Barta's bound for the Heisenberg model on a 12-site fragment of the square lattice

For 12 spins 1/2, H = Σ Sᵢ·Sⱼ over 14 bonds: 1–2, 1–6, 3–4, 3–7, 4–5, 4–8, 5–6, 5–9, 6–10, 7–8, 8–9, 9–10, 10–11, 11–12. Bound the lowest energy E with total Sᶻ = 0, and the step from E to the lowest energy with Sᶻ = 1.

Bounds are rounded outwards (lower ones down, upper ones up) unless marked “about”. Errors and the step's range come from the printed bounds.

Rotating the sublattice {1,3,5,8,10,12} by π about z (Marshall) makes every exchange element −1/2, so E ≥ min Hψ/ψ for any ψ > 0 on the 924 configurations with 6 spins down. By Lieb–Mattis the ground state has spin (6 − 6)/2 = 0, so E is its energy. If a counts antiparallel bonds, ψ = 1 has Hψ/ψ = 3.5 − a. As a is at most 14 and averages 14×2×6×6/(12×11) = 84/11, −10.5 ≤ E ≤ −4.136.

Take ψ = tᵃ with t = 1.32. Exchanging an antiparallel bond's spins adds −½t^(the change in a) to the diagonal energy. The worst configuration at each a:
a | configurations | down spins of the worst | Hψ/ψ
14 | 2 | {2,4,6,7,9,11} | −3.5 − ½(2t⁻¹ + t⁻² + 4t⁻³ + 7t⁻⁴) ≥ −6.567
13 | 4 | {1,4,6,7,9,11} | −3 − ½(t + t⁻¹ + 3t⁻² + 3t⁻³ + 5t⁻⁴) ≥ −6.376
12 | 10 | {2,3,5,6,8,11} | −2.5 − ½(2 + 4t⁻¹ + 3t⁻² + 2t⁻³ + t⁻⁴) ≥ −6.476
11 | 32 | {1,3,6,8,9,11} | −2 − ½(t + 3 + 3t⁻¹ + 3t⁻² + t⁻³) ≥ −6.375
10 | 82 | {2,4,5,6,7,11} | −1.5 − ½(t⁴ + 2 + 6t⁻¹ + t⁻²) ≥ −6.578
9 | 148 | {1,4,5,6,7,11} | −1 − ½(t⁴ + t² + t + 1 + 4t⁻¹ + t⁻²) ≥ −6.352
8 | 212 | {2…6,11} | −0.5 − ½(2t⁴ + t² + 1 + 4t⁻¹) ≥ −6.423
7 | 184 | {1,3,4,5,6,11} | −½(2t⁴ + 2t² + t + 2t⁻¹) ≥ −6.196
6 | 150 | {2,7…11} | 0.5 − ½(3t⁴ + t² + 2t) ≥ −6.246
5 | 76 | {1,2,4,5,8,9} | 1 − ½(t⁴ + 2t³ + t² + t) ≥ −4.350
4 | 18 | {1…6} | 1.5 − ½(3t⁴ + t²) ≥ −3.926
3 | 4 | {1,2,3,4,7,8} | 2 − ½(2t⁴ + t³) ≥ −2.186
2 | 2 | {3,4,5,7,8,9} | 2.5 − ½(2t⁴) ≥ −0.536
So E ≥ −6.578. Raising t worsens the row a = 10, and lowering it a = 14. Numerically, those values of a hold 19% and 13% of the true state's weight.

For comparison, H is the sum of the stars of 1, 2 and 3 bonds around {1,3,5,8,10,12}, with the minima −(1 + 2)/4, −(2 + 2)/4 and −(3 + 2)/4, so E ≥ −0.75 − 2×1 − 3×1.25 = −6.5.

The eigenvector certifies −6.00767 ≤ E ≤ −6.00766. Barta's and Rayleigh's bounds, each optimized, with parameters counted after symmetry and errors relative to that upper end:
  tᵃ (1 parameter): −6.575 (9.4%) and −5.592 (6.9%)
  a factor per bond (9 parameters): −6.328 (5.3%) and −5.865 (2.4%)
  + pairs at distance 2 (17 parameters, 0.1 s): −6.249 (4.0%) and −5.965 (0.71%)
  + all pairs (30 parameters, 0.1 s): −6.124 (1.9%) and −6.0029 (0.079%)
Rayleigh's best t is about 1.524, and at its unrounded value Barta's bound is about −10.3.

With 5 spins down, such functions give [−5.633, −5.452]. So by them alone the singlet–triplet gap lies between −5.633 + 6.0029 = 0.3699 and −5.452 + 6.124 = 0.672. That sector's eigenvector certifies [−5.46893, −5.46892], and the two eigenvectors narrow the difference to [0.53873, 0.53875].